Ground-state conditions on ⟨X⟩ for the transverse-field Ising antiferromagnet on a modulated pyrochlore lattice, J = (1, 0.6, 0.4), h = 1

Spins 1/2 with Pauli matrices X, Y, Z sit on an infinite pyrochlore lattice with a periodic pattern of couplings. Its 3D cell has four sites (A1 to A4), and A2(0,1,1) is A2 shifted by (0,1,1) cells. Each cell's twelve bonds form three symmetry classes:
class 1, J₁ = 1: A1–A2(0,1,1), A3–A4 (making dimers)
class 2, J₂ = 0.6: A1–A2, A3–A4(1,0,0) (making dimers)
class 3, J₃ = 0.4: A1–A3, A1–A3(0,0,1), A1–A4, A1–A4(1,0,1), A2–A3, A2–A3(0,−1,0), A2–A4, A2–A4(1,−1,0) (making a connected net)
H = Σ J ZᵢZⱼ − h Σ Xᵢ counts each bond once, with h = 1. Bound x, the mean of ⟨X⟩ over the sites, from both sides, for every periodic state that has the least energy per site, e.

Bounds and ranges are rounded outwards (lower ends down, upper ends up). Widths and percentages come from the printed numbers.

Let z₁, z₂, z₃ be the means of ⟨ZZ⟩ over each class and x that of ⟨X⟩ over the sites. Then e = 0.5 z₁ + 0.3 z₂ + 0.8 z₃ − x. A ground state is stationary, ⟨[H, O]⟩ = 0 for any local O. It is also stable, ⟨P†[H, P]⟩ ≥ 0, as no local operator P can lower its energy (Bratteli–Kishimoto–Robinson). Both conditions are linear in the state, so they survive averaging over symmetries.

Call A1 site 0 and its neighbours A2(0,1,1), A2, A3, A4, A3(0,0,1), A4(1,0,1) sites 1 to 6. Then
  [H, Z₀]/2i = Y₀
  [H, Y₀]/2i = −Z₀ − X₀Z₁ − 0.6 X₀Z₂ − 0.4 X₀Z₃ − 0.4 X₀Z₄ − 0.4 X₀Z₅ − 0.4 X₀Z₆
For P = aZ₀ + ibY₀, stability reads a²(x) + 2ab(1) + b²(x − z₁ − 0.6 z₂ − 1.6 z₃) ≥ 0 for all real a and b. So x > 0 and, since |⟨ZZ⟩| ≤ 1, the determinant gives x² + 3.2 x ≥ 1. That alone proves x ≥ 0.286.
Stationarity of Y₀Z₁, with equivalent strings merged, is
  −x + ⟨Y₀Y₁⟩ − z₁ − 0.6 ⟨X₀Z₁Z₂⟩ − 0.8 ⟨X₀Z₁Z₃⟩ − 0.8 ⟨X₀Z₁Z₅⟩ = 0.

Any state bounds e from above. These repeat a unit along the given cell vectors, perhaps with commuting or disjoint gates on top, so that interval arithmetic can evaluate them on the infinite lattice.
optimized unit | repeated by | e ≤
four unentangled spins | (1,0,0) (0,1,0) (0,0,1) | −1.1125 + 10⁻⁶
four spins with 12 commuting gates exp(−iθSᶻSᶻ), one a bond, in local axes | (1,0,0) (0,1,0) (0,0,1) | −1.1713
one 16-site cluster | (1,0,1) (1,−2,−1) (0,1,−1) | −1.1570
one 16-site cluster joined by one 4-site and four 3-site gates | (1,0,1) (1,0,−1) (1,−2,−1) | −1.1836

The matrix ⟨P†Q⟩ over any list of operators is positive semidefinite in every state. A ground state averaged over symmetries keeps its energy, so entries can be equated under translations and 8 point operations, and many vanish or coincide by spin symmetries and time reversal. Optimizing over the remaining entries, or moments, is a semidefinite program, whose dual certificate is verified in interval arithmetic. The list is centred on A1, with 1 included, and reach is the sum of an operator's sites' distances from the centre, in bonds. This positivity uses X, Y, Z to reach 2 (75); H's own bond strings to reach 3 (30); other Pauli strings on bonds to reach 2 (96). Stability uses X, Y, Z to reach 1 (21); bond strings to reach 1 (54). The equations come from those short products O of two listed operators whose commutator needs no new moment. Each row minimizes and maximizes x, and also e where no trial energy is assumed.
row | constraints | moments | equations | x | width, of the possible 2 | e | seconds for x
1 | positivity, and e at most the unentangled state's | 1201 | 0 | 0.445 to 0.981 | 27% | ≥ −1.2041 | 2
2 | positivity, and e at most the best trial state's | 1201 | 0 | 0.648 to 0.913 | 13% | ≥ −1.2041 | 2
3 | positivity and stationarity, with no trial state | 1201 | 23 | −0.826 to 0.879 | 85% | −1.2040 to 1.7586 | 2
4 | row 3, and stability for P on one site | 1201 | 23 | 0.596 to 0.879 | 14% | −1.2040 to −1.0148 | 2
5 | row 3, and stability for sums of one-site operators | 1201 | 23 | 0.620 to 0.879 | 13% | −1.2040 to −1.0987 | 2
6 | row 5, with bond strings in those sums | 1291 | 53 | 0.732 to 0.876 | 7.2% | −1.2038 to −1.1668 | 4
7 | row 6 without stationarity | 1291 | 0 | 0.719 to 0.881 | 8.1% | −1.2041 to −1.1617 | 4
8 | row 6, and e at most the best trial state's | 1291 | 53 | 0.734 to 0.872 | 6.9% | ≥ −1.2038 | 4
9 | row 8 with longer lists | 3284 | 341 | 0.744 to 0.863 | 6.0% | ≥ −1.2021 | 40

Row 9 takes H's own bond strings to reach 4 (48) for positivity and X, Y, Z to reach 2 (75) for stability. The trial energy alone (row 2) leaves a window of 0.265, stability and stationarity alone (row 6) leave 0.144, and together (row 8) they leave 0.138. With no wavefunction at all, the conditions prove e ≤ −1.1668, which beats the unentangled state but not the best one.

The rows' certificates aren't printed. Row 9 gives the best lower bound on e, and a trial state the best upper one. So −1.2021 ≤ e ≤ −1.1836, which is 0.0711 to 0.0896 below the unentangled state's −1.1125. Diagonalizing 16 sites with periods (1,1,1) (1,−1,1) (1,−1,−1) gives an uncertified −1.2079, which the lower bound rules out for the infinite lattice.
The result is 0.744 ≤ x ≤ 0.863, from row 9. The unentangled state has 0.625, which is ruled out, and the best trial state has 0.855. Row 8 also bounds other symmetry-averaged means:
mean | proved range
z₁ | −0.559 to −0.377
z₂ | −0.487 to −0.202
z₃ | −0.088 to −0.023
ZZ on A1–A2(0,1,0) (2 steps apart) | −0.365 to 0.369
ZZ on A1–A3(−1,0,0) (2 steps apart) | −0.074 to 0.119
ZZ on A1–A1(1,0,0) (3 steps apart) | −0.475 to 0.473

At other fields, row 6 needs no trial state to give:
h | x | e | width of e's range, relative to its lower end
0.25 | 0.159 to 0.656 | −0.8205 to −0.4760 | 42%
0.5 | 0.335 to 0.758 | −0.8903 to −0.7123 | 20%
0.75 | 0.537 to 0.829 | −1.0211 to −0.9396 | 8.0%
1.25 | 0.852 to 0.908 | −1.4152 to −1.3968 | 1.3%
1.5 | 0.906 to 0.930 | −1.6399 to −1.6301 | 0.60%
2 | 0.949 to 0.956 | −2.1081 to −2.1044 | 0.18%